Closed-walk bounds for the Γ-matrix Kitaev model on a four-coordinated trigonal net, K = (2, 3, 1)

Spins 3/2, each with five anticommuting Hermitian matrices Γ that square to 1, sit on an infinite four-coordinated trigonal net. Its 3D cell has twelve sites (A1 to A12), and A11(1,1,−1) is A11 shifted by (1,1,−1) cells. Each cell's 24 bonds form three symmetry classes:
class 1, K₁ = 2: A1–A4, A1–A8, A2–A3, A2–A12, A3–A5, A4–A6, A5–A9, A6–A7, A7–A10, A8–A10, A9–A11, A11–A12 (making hexagons)
class 2, K₂ = 3: A1–A11(1,1,−1), A2–A6(0,1,1), A3–A7(1,1,0), A4–A12(1,0,0), A5–A10(1,0,1), A8–A9(0,1,0) (making dimers)
class 3, K₃ = 1: A1–A2, A3–A4(0,0,1), A5–A6, A7–A9(0,0,−1), A8–A12(0,0,−1), A10–A11 (making dimers)
A site uses a different Γ for each of its bonds in H = Σ K ΓᵢΓⱼ. Bound the ground-state energy per site, e, without assuming a flux sector.

Bounds are rounded outwards (lower ones down, upper ones up). Gaps come from the printed bounds.

Kitaev's mapping turns H into free Majorana fermions with conserved bond signs uᵢⱼ = −uⱼᵢ = ±1. For the best signs, e = −⟨|ε|⟩/2, averaged over the eigenvalues ε of Mᵢⱼ = iKuᵢⱼ. Row sums show |ε| ≤ 8. The moments μₙ = ⟨εⁿ⟩ count closed walks, and odd loops cancel against their reverses. Let w₁, w₂, w₃, w₄, w₅ be the mean product of iu around these loops, from −1 (π flux) to 1:
w₁: A1–A2–A6(0,1,1)–A7(0,1,1)–A9(0,1,0)–A8, six hexagons a cell
w₂: A1–A4–A6–A7–A10–A8, two hexagons a cell
w₃: A1–A2–A3–A5–A6–A4, six hexagons a cell
w₄: A1–A2–A3–A5–A10(1,0,1)–A8(1,0,1)–A12(1,0,0)–A4, twelve octagons a cell
w₅: A1–A2–A3–A5–A6–A7–A10–A8, twelve octagons a cell
With ΣK² = 18 at A1,
  μ₂ = 18
  μ₄ = 534
  μ₆ = 18564 + 216w₁ + 128w₂ + 96w₃
  μ₈ = 699174 + 23040w₁ + 14336w₂ + 11520w₃ + 2304w₄ + 1024w₅
  μ₁₀ = 27658668 + 1698480w₁ + 1075200w₂ + 917280w₃ + 311040w₄ + 151040w₅ + 171880v
where −1 ≤ v ≤ 1 averages the 150 further loops a cell that 10 steps can trace.

Cauchy–Schwarz gives e ≥ −√μ₂/2 ≥ −2.1214. An even polynomial that touches t = |ε| from above at 3 and 6 uses more:
  32076 + 6075t² − 108t⁴ + t⁶ − 26244t = (t − 3)²(t − 6)²(99 + 18t + t²) ≥ 0.
Averaging gives 26244⟨|ε|⟩ ≤ 102318 + 216w₁ + 128w₂ + 96w₃, which is at most 102758, at w₁ = 1, w₂ = 1 and w₃ = 1. So e ≥ −51379/26244 > −1.9578.

For a trial sector, take u = 1 along each bond as listed, but −1 on A1–A4, A9–A11, A11–A12 and A7–A9(0,0,−1), repeated in every cell. Then w₁ = 1, w₂ = 1, w₃ = 1, w₄ = 1 and w₅ = 1, and this sector has μ₄ = 534 and μ₆ = 19004. Hölder's inequality gives e ≤ −√(μ₂³/μ₄)/2 ≤ −1.6523, and polynomials under |ε| of degree 8, 12 and 32 give −1.7976, −1.8479 and −1.8918. An uncertified band sum is −1.8994.

Any even polynomial above |ε| on [0, 8] bounds e from below once every loop is given its worst flux. A linear program picks one of each degree, and Sturm's theorem checks it. The last two columns describe the uncertified optimum, and like the gap they use the loop relations.
degree | loop types | e ≥ | with loop relations | relative gap to −1.8918 | touches at t | w₁, w₂, w₃, w₄
2 | 0 | −2.1214 | −2.1214 | 12% | 4.2 | –
4 | 0 | −2.0284 | −2.0284 | 7.2% | 3.7, 8.0 | –
6 | 3 | −1.9555 | −1.9555 | 3.4% | 2.7, 6.1 | 1, 1, 1
8 | 5 | −1.9414 | −1.9385 | 2.5% | 2.4, 5.7, 8.0 | 1, 1, −0.33, −0.33
10 | 22 | −1.9262 | −1.9232 | 1.7% | 2.0, 5.0, 6.9 | 1, 1, 1, 1
12 | 93 | −1.9244 | −1.9179 | 1.4% | 1.8, 4.6, 6.5, 8.0 | 1, 1, 1, 1
14 | 553 | −1.9234 | −1.9120 | 1.1% | 1.6, 4.1, 5.9, 7.3 | 1, 1, 1, 1
Loops of types 1 and 3 merge into one of type 4, whose sign is their product. That relation requires w₁ + w₃ − w₄ ≤ 1. Without the relations, the optimum at degree 8 has w₁ = 1, w₃ = 1 and w₄ = −1, which makes the left side 3.

The best lower bound is the table's entry for degree 14 with loop relations, from a separate polynomial that isn't printed. So −1.9120 ≤ e ≤ −1.8918. The 0.0202 between the bounds is too wide for this energy argument to fix the sign of w₁, w₂ or w₃. Only w₁, w₂ and w₃ were tested in this way.